Ground-state phase diagram of the hard-core lattice gas on the compressed body-centred tetragonal lattice

The infinite compressed body-centred tetragonal lattice consists of the integer points (x, y, z) with all three coordinates even or all odd, with metric R² = 2x² + 2y² + z². Each site has an occupation n = 0 or 1, and H = Σ V nᵢnⱼ − Σ μ nᵢ, counting each pair once, with couplings labelled by symmetry class. No two particles may form a pair of class 1, 2 or 3.

class | R² | example | pairs per site
1 | 4 | (0,0,0) to (0,0,2) | 1
2 | 5 | (0,0,0) to (1,1,1) | 4
3 | 8 | (0,0,0) to (2,0,0) | 2
4 | 12 | (0,0,0) to (2,0,2) | 4
6 | 16 | (0,0,0) to (2,2,0), Δz = 0 | 2

Bound the ground-state energy per site, E₀, for all real V₄, V₆ and μ.

With spatial averages θ = ⟨n⟩ and P = ⟨nᵢnⱼ⟩, the energy per site is E = −μθ + 4V₄P₄ + 2V₆P₆. An inequality that holds in every state of a small cluster can be averaged over all the cluster's symmetry images. That makes it a linear constraint on these moments in any configuration, periodic or not. Below, a, b, c, … are the values on a cluster's sites, in order, and brackets give the classes of their pairs.

On the pair a (0,0,0), b (2,2,0) [in class 6], L₁ = ⟨a(1−b)⟩ = θ − P₆ ≥ 0.
On the triangle a (2,0,0), b (0,2,0), c (0,0,2) [ac, bc in class 4; ab in 6], the integer N = a+b−c has ⟨N⟩ = θ and ⟨N²⟩ = 3θ − 4P₄ + 2P₆, so N(N−1) ≥ 0 gives L₂ = θ − 2P₄ + P₆ ≥ 0.
On the octahedron a (1,1,−1), b (0,0,0), c (2,0,0), d (0,2,0), e (2,2,0), f (1,1,1) [ab, ac, ad, ae, af, bc, bd, bf, ce, cf, de, df, ef excluded; be, cd in 6], N = a+b+c+d+e+f has ⟨N⟩ = 6θ and ⟨N²⟩ = 6θ + 4P₆, so (N−1)(N−2) ≥ 0 gives L₃ = 1 − 6θ + 2P₆ ≥ 0.
On the octahedron a (0,0,0), b (2,0,0), c (1,−1,1), d (1,1,1), e (0,0,2), f (2,0,2) [ab, ac, ad, ae, bc, bd, bf, cd, ce, cf, de, df, ef excluded; af, be in 4], N = a+b+c+d+e+f has ⟨N⟩ = 6θ and ⟨N²⟩ = 6θ + 4P₄, so (N−1)(N−2) ≥ 0 gives L₄ = 1 − 6θ + 2P₄ ≥ 0.
On a (1,1,−1), b (0,0,0), c (2,0,0), d (0,2,0), e (2,2,0), f (1,−1,1), g (−1,1,1), k (1,1,1), l (3,1,1), m (1,3,1), o (0,0,2), p (2,0,2), r (0,2,2), s (2,2,2), t (1,1,3), add these lines, whose means follow the arrows:
  −(a + b + c + d + e + f + g + l + m + o + p + r + s + t) − 2k → −16θ
  af + ag + al + am + bp + br + co + cs + do + ds + ep + er + ft + gt + lt + mt → 16P₄
  be + cd + fg + fl + gm + lm + os + pr → 8P₆
Over 167 allowed states the least sum is −2, so L₅ = 1 − 8θ + 8P₄ + 4P₆ ≥ 0.
On a (0,0,−2), b (2,0,−2), c (0,2,−2), d (2,2,−2), e (1,−1,−1), f (−1,1,−1), g (1,1,−1), k (3,1,−1), l (0,0,0), m (2,0,0), o (0,2,0), p (2,2,0), r (1,−1,1), s (−1,1,1), t (1,1,1), u (3,1,1), v (1,3,1), w (0,0,2), β (2,0,2), γ (0,2,2), ζ (2,2,2), η (1,1,3), add:
  2(c + d) − (w + β + γ + ζ) − 2(f + k + r + v + η) − 3(e + l + m + o + p + s + u) − 4g − 5t → −40θ
  2(et + ft + gr + gs + gu + kt) + gv + ow + pβ + sη + uη + vη − (cp + do) → 16P₄
  2(ef + ek) + lp + mo + rs + ru + sv + uv − (ad + bc) → 8P₆
  fγ + kζ + oη + pη − (at + bt + ct + dt) → 0, in a further class 5, with R² = 13
  2(es + eu) + fr + fv + kr + kv − 2(cm + dl + lζ + mγ) → 0, in a further class 7, with R² = 20
  eo + ep + fm + kl + lu + ms + or + pr − (ce + de + rγ + rζ) − 2(ck + df) → 0, in a further class 8, with R² = 21
Over 1,238 allowed states the least sum is −6, so L₆ = 3 − 20θ + 8P₄ + 4P₆ ≥ 0.

These, with the obvious P₄ ≥ 0 and P₆ ≥ 0, enclose a polytope with 8 vertices. As E is linear, its least value at a vertex bounds E₀ from below.

vertex | k with Lₖ = 0 | θ | P₄ | P₆ | E
I | 1, 2 | 0 | 0 | 0 | 0
II | 1, 2, 3, 4 | 1/4 | 1/4 | 1/4 | (4V₄ + 2V₆ − μ)/4
III | 2, 3 | 1/6 | 1/12 | 0 | (2V₄ − μ)/6
IV | 3, 5, 6 | 1/6 | 1/24 | 0 | (V₄ − μ)/6
V | 1, 4 | 1/6 | 0 | 1/6 | (2V₆ − μ)/6
VI | 4, 5, 6 | 1/6 | 0 | 1/12 | (V₆ − μ)/6
VII | 5 | 1/8 | 0 | 0 | −μ/8
VIII | 3, 4, 6 | 3/16 | 1/16 | 1/16 | (4V₄ + 2V₆ − 3μ)/16

Periodic structures realize these:
I: the empty lattice.
II: particles only where x + y + z ≡ 0 mod 4 (4-site cell, space group I4/mmm).
III: particles only where 3x + 2y + 3z ≡ 0 mod 12 (6-site cell, space group C2/m).
IV: particles only where x − 4y + z ≡ 0 mod 12 (6-site cell, space group P-1).
V: particles only where 3x + 3y + 2z ≡ 0 mod 12 (6-site cell, space group Cmmm).
VI: particles only where x − y − 4z ≡ 0 mod 12 (6-site cell, space group C2/m).
VII: particles only at (0,0,0), with periods (0,0,4), (2,2,2), (2,−2,2) (8-site cell, space group I4/mmm).
VIII: particles only at (0,0,0), (−1,3,1), (2,2,2), (1,−1,3), (−1,1,3), (1,1,5), with periods (4,0,4), (0,4,4), (0,4,−4) (32-site cell, space group I4₁/amd).

As all 8 are realized, the bound is always exact. A realized vertex is a ground state wherever no adjacent vertex (in brackets) is lower, for example:
II: μ ≥ 4V₄ + 2V₆ (I), μ ≥ 8V₄ + 6V₆ (III), μ ≥ 12V₄ + 2V₆ (V), μ ≥ 12V₄ + 6V₆ (VIII).
III: μ ≥ 2V₄ (I), 8V₄ + 6V₆ ≥ μ (II), V₄ ≤ 0 (IV).
IV: V₄ ≥ 0 (III), V₆ ≥ V₄ (VI), μ ≥ 4V₄ (VII), 4V₄ + 6V₆ ≥ μ (VIII).
V: μ ≥ 2V₆ (I), 12V₄ + 2V₆ ≥ μ (II), V₆ ≤ 0 (VI).
VI: V₄ ≥ V₆ (IV), V₆ ≥ 0 (V), μ ≥ 4V₆ (VII), 12V₄ ≥ 2V₆ + μ (VIII).
VII: μ ≥ 0 (I), 4V₄ ≥ μ (IV), 4V₆ ≥ μ (VI).
VIII: 12V₄ + 6V₆ ≥ μ (II), μ ≥ 4V₄ + 6V₆ (IV), 2V₆ + μ ≥ 12V₄ (VI).

The last table starts from the box in which each moment has its own range, and admits the Lₖ by cluster size. It counts the region's vertices and those that a structure realizes. The searches whose results were kept took 2 s.

inequalities | vertices | realized | relative volume
none | 8 | 1 | 588
up to 2 sites | 6 | 1 | 294
up to 3 sites | 5 | 1 | 147
up to 6 sites | 5 | 4 | 1.02
up to 15 sites | 8 | 7 | 1.003
up to 22 sites | 8 | 8 | 1.000